Exactly solvable pieces for the SU(3) Heisenberg model on a modulated simple cubic lattice, J = (3/4, 1, 2/3, 1/2)

SU(3) spins, each with three colours, sit on an infinite simple cubic lattice with a periodic pattern of couplings. Its 3D cell has four sites (A1 to A4), and A2(0,−1,0) is A2 shifted by (0,−1,0) cells. Each cell's twelve bonds form four symmetry classes:
class 1, J₁ = 3/4: A1–A2(0,−1,0), A3–A4 (making dimers)
class 2, J₂ = 1: A1–A3(1,0,1), A1–A4, A2–A3, A2–A4(0,1,1) (making chains)
class 3, J₃ = 2/3: A1–A2(1,0,0), A3–A4(−1,1,0) (making dimers)
class 4, J₄ = 1/2: A1–A2, A1–A2(1,−1,0), A3–A4(−1,0,0), A3–A4(0,1,0) (making chains)
H = Σ J Pᵢⱼ counts each bond once, and Pᵢⱼ swaps two sites' colours. Bound the ground-state energy per site, e.

Decimal bounds are rounded outwards (lower ones down, upper ones up). Gaps and percentages come from the printed numbers.

Let pₖ be the mean of ⟨P⟩ over class k. The classes have 1/2, 1, 1/2 and 1 bonds per site, so e = (3/8)p₁ + p₂ + (1/3)p₃ + (1/2)p₄. An operator inequality on a small piece, averaged over its symmetry copies, constrains p₁, p₂, p₃ and p₄ in any state. Minimizing e under such constraints gives a lower bound. A piece's sites are numbered as listed. The sum C of all swaps within a set equals Σ (column − row) over the boxes of its Young diagram, which has at most three rows, and subsets' diagrams combine by the Littlewood–Richardson rule. Diagrams are given by row lengths, in the order of the C terms.

Single bonds allow −1 ≤ p₁, p₂, p₃, p₄ ≤ 1, so e ≥ −53/24, with the optimum p = (−1, −1, −1, −1).

Stars.
(a) On the four-arm star {A1, A4, A2(1,0,0), A2(0,−1,0), A3(1,0,1)}, P₁₂+P₁₃+P₁₄+P₁₅ = C(1…5) − C(2…5) has minimum −2, at [2,2,1] [2,2] (C = −2, 0) and [3,1,1] [3,1] (C = 0, 2), and next −1, at [4,1] [4] (C = 5, 6). Its bonds 1–4 (class 1), 1–2, 1–5 (class 2) and 1–3 (class 3) give p₁ + 2p₂ + p₃ ≥ −2, which the last optimum's −4 violates.
(b) The four-arm star {A1, A2, A4, A2(0,−1,0), A3(1,0,1)} has the levels of (a). Its bonds 1–4 (class 1), 1–3, 1–5 (class 2) and 1–2 (class 4) give p₁ + 2p₂ + p₄ ≥ −2, which the last optimum's −4 violates.
(c) On the five-arm star {A1, A2, A4, A2(1,0,0), A2(1,−1,0), A3(1,0,1)}, P₁₂+P₁₃+P₁₄+P₁₅+P₁₆ = C(1…6) − C(2…6) has minimum −2, at [3,2,1] [3,2] (C = 0, 2) and [4,1,1] [4,1] (C = 3, 5), and next −1, for example at [2³] [2,2,1] (C = −3, −2). Its bonds 1–3, 1–6 (class 2), 1–4 (class 3) and 1–2, 1–5 (class 4) give 2p₂ + p₃ + 2p₄ ≥ −2, which the last optimum's −5 violates.
(d) The five-arm star {A1, A2, A4, A2(0,−1,0), A2(1,−1,0), A3(1,0,1)} has the levels of (c). Its bonds 1–4 (class 1), 1–3, 1–6 (class 2) and 1–2, 1–5 (class 4) give p₁ + 2p₂ + 2p₄ ≥ −2, which the last optimum's −5 violates.
By (a), (b), (c) and (d), e = (5/24)(p₁ + 2p₂ + p₃) + (1/12)(p₁ + 2p₂ + p₄) + (1/8)(2p₂ + p₃ + 2p₄) + (1/12)(p₁ + 2p₂ + 2p₄) ≥ −5/12 − 1/6 − 1/4 − 1/6 = −1, now at p = (0, −1, 0, 0).

Complete multipartite pieces.
(e) On the square {A1, A3, A2, A4} (opposite corners first), P₁₃+P₁₄+P₂₃+P₂₄ = C(1…4) − C(3,4) − C(1,2) has minimum −2, at [2,1,1] [2] [1,1] (C = −2, 1, −1) and [2,2] [2] [2] (C = 0, 1, 1), up to swapping like groups of sites, and next 0, for example at [2,1,1] [1,1] [1,1] (C = −2, −1, −1). Its bonds 2–4 (class 1), 1–4, 2–3 (class 2) and 1–3 (class 4) give p₁ + 2p₂ + p₄ ≥ −2, which the last optimum's −2 just meets.
They gain nothing, as p = (0, −1, 0, 0) still satisfies all 3 inequalities kept for these pieces. The others are p₁ + p₃ + 2p₄ ≥ −2, from equal weights on the square {A1, A1(1,0,0), A2(1,0,0), A2(1,−1,0)} (opposite corners first); and 2p₂ + p₃ + p₄ ≥ −2, from equal weights on the square {A1, A3(1,0,0), A4, A2(1,0,0)} (opposite corners first).

Trial states give upper bounds.
A group of n sites, antisymmetrized in n colours, has P = −1 inside. Between groups of n and m sites with s colours in common, ⟨P⟩ = s/(nm).
Colour {A1, A4, A2(0,−1,−1)} with 1,2,3, {A2, A3, A4(0,1,1)} with 1,2,3, {A1(0,0,1), A4(0,0,1), A3(1,0,2)} with 1,2,3 and {A1(0,0,2), A2(1,0,3), A3(1,0,3)} with 1,2,3, and repeat by (1,1,0), (1,0,1) and (1,−1,−1). Then p₁ = 1/3, p₂ = (8 × (−1) + 4 × 1/3)/12 = −5/9, p₃ = 1/3 and p₄ = 1/3, so e ≤ −11/72 < −0.1527.
Random colours have e = 53/72, and the trial state gains 8/9 on that.

Each row keeps the pieces above it, except in the last column. Gaps run from the exact fractions above to the −11/72 of the trial state, relative to that gain.
pieces added | inequalities kept for these pieces (the strongest for each left side) | e ≥ | gap | e ≥ from these and single bonds
single bonds | 8 | −2.2084 | 231% | −2.2084
stars | 28 | −1.0000 | 95% | −1.0000
complete multipartite pieces | 3 | −1.0000 | 95% | −1.2084
The last column also rests on:
  for complete multipartite pieces, e = (5/24)p₃ + (3/8)(p₁ + 2p₂ + p₄) + (1/8)(2p₂ + p₃ + p₄) ≥ −5/24 − 3/4 − 1/4 = −29/24
Of the inequalities kept in all rows together, 24 aren't printed above, as no bound in the table needs them.

So −1.0000 ≤ e ≤ −0.1527. The trial state leaves slack 14/9 in (a), 14/9 in (b), 17/9 in (c) and 17/9 in (d). Multiplied by 5/24, 1/12, 1/8 and 1/12, that is 38%, 15%, 28% and 19% of the gap of 61/72.

Varying J₄ alone also uses:
  p₁ + 2p₂ ≥ −2, from equal weights on the three-arm star {A1, A4, A2(0,−1,0), A3(1,0,1)}
  p₁ + 2p₂ + p₃ + 2p₄ ≥ −2, from equal weights on the six-arm star {A1, A2, A4, A2(1,0,0), A2(0,−1,0), A2(1,−1,0), A3(1,0,1)}
The bound is then a broken line:
J₄ | optimal p | e ≥
0 to 1 | (0, −1, 0, 0) | −1
1 to 2 | (0, 0, 0, −1) | −J₄